Free energy of a three-colour plaquette model on the square lattice

Each site of the infinite square lattice has one of the colours a, b, c. Counting the distinct colours in it, each 2×2 block has Boltzmann weight 1 with two colours; 2 with three colours; and is otherwise forbidden. Bound κ = lim Z^(1/N), where Z sums these weights on a rectangle of N sites with free boundaries. The free energy per site is −kT ln κ.

Bounds are rounded outwards (lower ones down, upper ones up), and the gaps between them come from the printed numbers.

Let λₙ and μₙ be the growth factors of Z per row on an open strip and on a cylinder, with rows of n sites. Building Z column by column instead uses a matrix S that is symmetric, because the weights are mirror symmetric. Rayleigh's principle for S, with half of a strip as trial vector, gives κ^(n−m) ≥ λₙ/λₘ for odd m < n, and tr Sⁿ gives κⁿ ≤ μₙ for even n (Calkin–Wilf).

Each growth factor is the top eigenvalue of a transfer matrix T. Rows equivalent under spatial symmetry or any permutation of the states form one class. Entry (i, j) sums the weights of all rows of class j that can follow one of class i. Rows that are forbidden, or that nothing can follow, are left out.

Strip of 1, on a alone: λ₁ = 3.
Strip of 2, on aa, ab: T = [2 8; 4 10], so λ₂ = 6 + 4√3 ≈ 12.928.
Cylinder of 2, joined both ways round, on aa, ab: T = [2 12; 6 18], so μ₂ = 10 + 2√34 ≈ 21.662.
Strip of 3, on aaa, aab, aba, abc: T = [2 12 12 10; 3 18 14 13; 6 28 18 16; 5 26 16 17] maps (32, 42, 58, 55) to (1814, 2379, 3292, 3115), so 3115/55 ≤ λ₃ ≤ 3292/58. Numerically, λ₃ ≈ 56.681.
Cylinder of 3, on aaa, aab, abc: T = [2 30 12; 5 53 20; 6 60 29] has the characteristic factor x³ − 84x² + 279x + 292, so μ₃ ≈ 80.489.
Strip of 4, on aaaa, aaab, aaba, aabb, aabc, abab, abac, abba, abbc, abca: T = [2 12 20 4 12 20 28 10 8 12; 3 16 28 8 22 22 36 11 10 16; 5 28 33 9 27 26 45 20 19 20; 2 16 18 5 20 18 38 14 16 17; 3 22 27 10 33 20 47 16 19 23; 10 44 52 18 40 34 56 26 24 24; 7 36 45 19 47 28 57 22 23 28; 5 22 40 14 32 26 44 13 12 20; 4 20 38 16 38 24 46 12 12 22; 6 32 40 17 46 24 56 20 22 29] maps (23, 30, 40, 29, 38, 55, 53, 39, 40, 50) to (5672, 7484, 9917, 7191, 9478, 13684, 13117, 9746, 9926, 12337), so 5672/23 ≤ λ₄ ≤ 9746/39. Numerically, λ₄ ≈ 248.25.
Cylinder of 4, on aaaa, aaab, aabb, aabc, abab, abac: T = [2 40 16 32 36 36; 5 74 30 72 42 61; 4 60 27 76 34 64; 4 72 38 122 32 80; 18 168 68 128 66 96; 9 122 64 160 48 97] maps (19, 32, 30, 39, 58, 54) to (7078, 11901, 11198, 14454, 21762, 20257), so 14454/39 ≤ μ₄ ≤ 21762/58. Numerically, μ₄ ≈ 373.07.

Each eigenvalue lies between a Rayleigh quotient and the largest ratio (Tv)ᵢ/vᵢ of a positive vector (Collatz–Wielandt), and what follows uses those enclosures unrounded, or the exact values. The table takes the best m, and gives the least gap so far in ln κ over the estimated entropy, Δ ≈ 0.995 per site.
n | m | κ ≥ | κ ≤ | gap/Δ | time
2 | 1 | 4.3094 | 4.6543 | 7.7% | <0.01 s
3 | 1 | 4.3466 | – | 6.9% | <0.01 s
4 | 3 | 4.3797 | 4.3949 | 0.35% | <0.01 s
5 | 3 | 4.3798 | – | 0.35% | <0.01 s
6 | 5 | 4.3800 | 4.3812 | 0.028% | 0.01 s
7 | 5 | 4.3800 | – | 0.028% | <0.01 s
8 | 7 | 4.38001 | 4.38013 | 0.0028% | 0.1 s
9 | 7 | 4.38001 | – | 0.0028% | 0.1 s
10 | 9 | 4.380011 | 4.380024 | 0.00030% | 1 s
11 | 9 | 4.380011 | – | 0.00030% | 1 s
12 | 11 | 4.3800119 | 4.3800132 | 3.0×10⁻⁵% | 14 s

Parity matters here: λ₃/λ₂ = 4.3843 exceeds κ and μ₃^(1/3) = 4.318 is below κ.

Altogether 1.47705144 ≤ ln κ ≤ 1.47705174. With all weights raised to the powers 1 ∓ 0.002, μ₁₂ gives κ ≤ 4.3757960 and κ ≤ 4.3842367. As ln κ is convex in that power, chords to κ ≥ 4.3800119 bound its slope, the mean log weight per site: 0.48149 ≤ ⟨ln w⟩ ≤ 0.48205. So the entropy has 0.99500 ≤ ln κ − ⟨ln w⟩ ≤ 0.99557.